Moment hierarchy for the mixed-spin (1, 5/2) Heisenberg model on the two-sublattice diamond lattice

Spins 1 (A sites) and 5/2 (B sites) sit on the infinite diamond lattice. Its 3D cell has two sites (A, B), and B(1,0,0) is B shifted by (1,0,0) cells. Each cell's four bonds are equivalent, with J = 1: A–B, A–B(1,0,0), A–B(0,1,0), A–B(0,0,−1).
H = Σ J Sᵢ·Sⱼ counts each bond once, with ħ = 1. Bound the ground-state energy per site, e.

Bounds and proved ranges are rounded outwards (lower ends down, upper ends up). Gaps and percentages come from the printed numbers.

Let c be the mean of ⟨S·S⟩ over the bonds. Then e = 2c. Squares give a first bound. Their four-spin terms cancel by S×S = iS, and an unbonded pair is given its extreme S·S.
Let S be A's spin, and L the sum over B, B(1,0,0), B(0,1,0), B(0,0,−1). For U = −11S − L + iS×L and V = 11 + S·L,
  0 ≤ U†·U + V² = 363 + 63S·L + 3L².
On average S·L = 4c and L² ≤ 110, so 252c ≥ −693.
Multiplying by 0.007937 gives e ≥ −5.50035 + R, with the remainder R = −0.00013 c (rounded away from zero). Since c ≤ 5/2, R ≥ −0.00033. So e ≥ −5.5007.

Any state bounds e from above. These repeat a unit along the given cell vectors, perhaps with commuting or disjoint gates on top, so that interval arithmetic can evaluate them on the infinite lattice.
optimized unit | repeated by | e ≤
two unentangled spins | (1,0,0) (0,1,0) (0,0,1) | −5 + 10⁻⁶
two spins with 4 commuting gates exp(−iθSᶻSᶻ), one a bond, in local axes | (1,0,0) (0,1,0) (0,0,1) | −5.3696
two 7-site clusters | (1,2,1) (1,0,2) (1,−1,−1) | −5.1957
two 7-site clusters joined by seven 2-site gates | (1,2,1) (1,0,2) (1,−1,−1) | −5.2974

The matrix ⟨P†Q⟩ over any list of operators is positive semidefinite in every state. A ground state averaged over symmetries keeps its energy, so entries can be equated under translations and 24 point operations, and many vanish or coincide by spin symmetries and time reversal. Optimizing over the remaining entries, or moments, is a semidefinite program, whose dual certificate is verified in interval arithmetic. Lists are centred on A and B, with 1 included, and reach is the sum of an operator's sites' distances from the centre, in bonds. For example, with A, B, B(1,0,0) as sites 0 to 2, the matrix's real part, summed over components, includes
P \ Q | S₀ | S₁ | S₂ | iS₀×S₁ | iS₀×S₂
S₀ | 2 | c | c | −c | −c
S₁ | c | 35/4 | ⟨S₁·S₂⟩ | c | 0
S₂ | c | ⟨S₁·S₂⟩ | 35/4 | 0 | c
iS₀×S₁ | −c | c | 0 | 35/2 − c − ⟨(S₀·S₁)²⟩ | 2⟨S₁·S₂⟩ − Re⟨(S₀·S₁)(S₀·S₂)⟩
iS₀×S₂ | −c | 0 | c | 2⟨S₁·S₂⟩ − Re⟨(S₀·S₁)(S₀·S₂)⟩ | 35/2 − c − ⟨(S₀·S₂)²⟩

rung | operators added (how many at each centre) | moments | e ≥ | relative gap to −5.3696 | seconds
1 | Sᵢ to reach 1 (5+5) | 3 | −8.3667 | 56% | <0.1
2 | Sᵢ to reach 5 (147+147) | 74 | −8.3667 | 56% | 0.3
3 | Sᵢ·Sⱼ on bonds to reach 9 (220+220) | 228 | −8.3667 | 56% | 1
4 | Sᵢ×Sⱼ on bonds to reach 5 (52+52) | 296 | −5.5486 | 3.3% | 3
5 | rank-2 SᵢSⱼ on bonds to reach 7 (112+112) | 382 | −5.5486 | 3.3% | 3
6 | products of spins two steps apart to reach 2 (54+54) | 778 | −5.4257 | 1.0% | 5
7 | three-spin products to reach 3 (72+72) | 1162 | −5.4172 | 0.89% | 6
8 | Sᵢ·Sⱼ on bonds to reach 11 (368+368); Sᵢ×Sⱼ on bonds to reach 9 (220+220); rank-2 SᵢSⱼ on bonds to reach 11 (368+368); products of spins two steps apart to reach 4 (234+234) | 2873 | −5.4138 | 0.82% | 78
Rank 2 is the symmetric traceless part of the tensor product, and pairs two steps apart get all three products. Three-spin products live on connected triples, as Sᵢ(Sⱼ·Sₖ) and Sᵢ·(Sⱼ×Sₖ). The levels of a four-arm star require 4c ≥ −11, but rungs 1, 2, 3, 4 and 5 have −16.733, −16.733, −16.733, −11.097 and −11.097. Rung 6 has −10.851.

Starting from rung 7's −5.4172, each group of operators is either dropped or extended by one shell, and the extensions' gains were used to choose rung 8:
operators | e ≥ if dropped | next reach (how many) | moments | e ≥ if extended
Sᵢ | −5.4493 | 6 (239+239) | 1399 | −5.4170
Sᵢ·Sⱼ on bonds | −5.4228 | 11 (368+368) | 1373 | −5.4172
Sᵢ×Sⱼ on bonds | −5.5784 | 7 (112+112) | 1162 | −5.4156
rank-2 SᵢSⱼ on bonds | −5.4172 | 9 (220+220) | 1456 | −5.4172
products of spins two steps apart | −5.4253 | 4 (234+234) | 1760 | −5.4152
three-spin products | −5.4257 | 5 (120+120) | 1458 | −5.4162
Dropping Sᵢ×Sⱼ on bonds costs most, 0.1612 or 339% of that rung's gap. Of the extensions that were run, that of products of spins two steps apart gains most, 0.002 or 4.2% of that rung's gap. Adding products of spins two steps apart gained 0.1229 at first, but only 0.0081 of that is lost by dropping them now.

Rung 8 raises the −5.5007 worked out above to −5.4138, with a separate certificate that isn't printed. So −5.4138 ≤ e ≤ −5.3696, which is 0.3696 to 0.4138 below the unentangled state's −5. Quantum Monte Carlo on 1024 sites at temperature 1/20 gives an uncertified −5.4062 ± 0.0012, 17% of the way from the lower bound to the upper. Minimizing and maximizing a mean under rung 7 and e ≤ −5.3696 bounds it too.
symmetry-averaged mean | rung 8, uncertified | proved range
S·S on A–A(1,0,0) (2 steps) | 0.906 | 0.821 to 0.965
S·S on A–B(1,1,0) (3 steps) | −2.296 | −2.456 to −2.083
S·S on A–B(−1,0,0) (3 steps) | −2.283 | −2.455 to −2.037
S·S on A–A(1,1,1) (4 steps) | 0.875 | 0.698 to 0.997
S·S on A–A(1,1,0) (4 steps) | 0.871 | 0.722 to 0.972